Stretching zero-point energy of tribromo(methyl)silane

Consider the 7 bonds of tribromo(methyl)silane (SMILES C[Si](Br)(Br)Br), leaving out all other motion: 1, 2 and 3 are Si–Br (2.237 Å, a = 1.43 Å⁻¹); 4 is C–Si (1.865 Å, a = 1.54 Å⁻¹); 5, 6 and 7 are C–H (1.101 Å, a = 1.92 Å⁻¹). With Δrᵢ a bond's extension and aᵢ its Morse parameter, let xᵢ = aᵢΔrᵢ ∈ ℝ, pᵢ = −i∂/∂xᵢ and yᵢ = 1 − exp(−xᵢ). Wilson's kinetic matrix and B3LYP/def2-SVP force constants, rounded and without couplings under 0.4%, give symmetric matrices g and f. In cm⁻¹, H = p·gp + y·fy, with

p·gp = 1.67(p₁² + p₂² + p₃²) + 4.76p₄² + 66.8(p₅² + p₆² + p₇²) − 0.8(p₁p₂ + p₁p₃ + p₂p₃) − 0.91(p₁p₄ + p₂p₄ + p₃p₄) − 2.8(p₄p₅ + p₄p₆ + p₄p₇) − 3.4(p₅p₆ + p₅p₇ + p₆p₇),
y·fy = 28200(y₁² + y₂² + y₃²) + 31500y₄² + 36500(y₅² + y₆² + y₇²) + 3000(y₁y₂ + y₁y₃ + y₂y₃) + 1300(y₁y₄ + y₂y₄ + y₃y₄) + 360(y₄y₅ + y₄y₆ + y₄y₇).

Bound its lowest eigenvalue E. All claims are about this model, not about experiment.

Bounds, including any figure marked "at least", are rounded outwards (lower ones down, upper ones up); within lower bounds, ε and d·η/2 are rounded up, and the bonds' energies down. The percentages below come from the printed numbers.

Uncoupled, each bond would be a Morse oscillator with energy √(gᵢᵢfᵢᵢ) − gᵢᵢ/4, in all 3·216.594 + 386.031 + 3·1544.774 = 5670.135. Since |2gᵢⱼpᵢpⱼ| ≤ ε(gᵢᵢpᵢ² + gⱼⱼpⱼ²) for ε = |gᵢⱼ|/√(gᵢᵢgⱼⱼ), and likewise for f, paying for the cross terms leaves the shares (0.358, 0.358, 0.358, 0.277, 0.869, 0.869, 0.869) of the gᵢᵢ and (0.87, 0.87, 0.87, 0.916, 0.994, 0.994, 0.994) of the fᵢᵢ. So E ≥ 3·120.96 + 194.72 + 3·1436.72 = 4867.76, and with one quantum in bond 1 the next level is at least 5108.78.

Completing a square with any vector field F(x) gives p·gp ≥ div F − F·g⁻¹F. Take F = N(y − η) for a matrix N with diagonal d, so that div F = Σdᵢ(1 − yᵢ), and put η = f⁻¹d/2. What remains is a quadratic form, and

E ≥ tr N − d·η/2 whenever f − Nᵀg⁻¹N ⪰ 0.

For N = diag(127.6, 127.6, 127.6, 217.8, 1479.6, 1479.6, 1479.6) that matrix has the pivots 15600, 14900, 13900, 16500, 3030, 2270, 6.35, and E ≥ 5039.4 − 45.66. The choice N = √(gf) makes the matrix vanish. Its trace is half the sum of the harmonic frequencies 300.2, 470.2, 470.2, 774.0, 3043.4, 3162.4, 3162.4, which before their rounding is at least 5691.407. It has d = (209.07, 209.07, 209.07, 381.23, 1560.98, 1560.98, 1560.98) and η = (0.00324, 0.00324, 0.00324, 0.00548, 0.0214, 0.0214, 0.0214), whose unrounded values give d·η/2 ≤ 52.066.

From above, take the product of exp(−bᵢ(1 − mᵢ)xᵢ + bᵢyᵢ), with b = (129.9, 129.9, 129.9, 81.35, 23.38, 23.38, 23.38) and means ⟨y⟩ = m = (0.00336, 0.00336, 0.00336, 0.00557, 0.0214, 0.0214, 0.0214). Its energy is 2809.38 (kinetic) + 2808.70 (variances) + 52.38 (m·fm). Ritz's method multiplies it by polynomials in y. Each distance below is to the best opposite bound, 5639.341 or 5639.403, relative to the anharmonic correction 52.066.

method | bound | distance | time
N diagonal | ≥ 4993.74 | 1240% | 30 ms
N on bonds that meet (31 entries) | ≥ 5638.46 | 1.8% | 50 ms
N full (49 entries) | ≥ 5639.341 | 0.12% | 40 ms
degree 0 (1 function) | ≤ 5670.5 | 60% | 40 ms
degree 2 (36 functions) | ≤ 5642.0 | 5.1% | 50 ms
degree 4 (330 functions) | ≤ 5639.63 | 0.56% | 70 ms
degree 6 (1716 functions) | ≤ 5639.422 | 0.16% | 100 ms
degree 8 (6435 functions) | ≤ 5639.403 | 0.12% | 400 ms

Temple's inequality cannot start, since 5108.78 is 531 below the trial energy. So 5639.341 ≤ E ≤ 5639.403 for tribromo(methyl)silane, and the uncoupled value is too high by at least 30.

Forcing some entries of N to zero, and maximizing its trace again, shows what the 5 kinds of pair with the largest |NᵢⱼNⱼᵢ| are worth; the loss is the fall in the lower bound. Couplings are relative to the geometric mean of the diagonal, and the correlation of the y's is the Ritz state's.

pairs | bonds | in g | in f | correlation | loss
(1,2) (1,3) (2,3) | Si–Br, Si–Br | −0.240 | 0.053 | −0.163 | 150
(1,4) (2,4) (3,4) | Si–Br, C–Si | −0.161 | 0.022 | −0.096 | 93
(4,5) (4,6) (4,7) | C–Si, C–H | −0.079 | 0.005 | −0.034 | 93
(5,6) (5,7) (6,7) | C–H, C–H | −0.025 | 0 | −0.013 | 120
(1,5) (1,6) (2,6) (2,7) (3,5) (3,7) | Si–Br, C–H | 0 | 0 | −0.0005 | 0.36

For other masses, recalculate the full N, and the Ritz value at degree 8 with b and m adapted to the new g. A deuteron on bond 5 makes g₅₅ = 35.99 and 5230.539 ≤ E ≤ 5230.604.

Gaps and ratios use the printed bounds unless stated. Intermediate decimals and uncertified values are each rounded from full precision. The final lower bound is that of the full N, kept to eight decimals.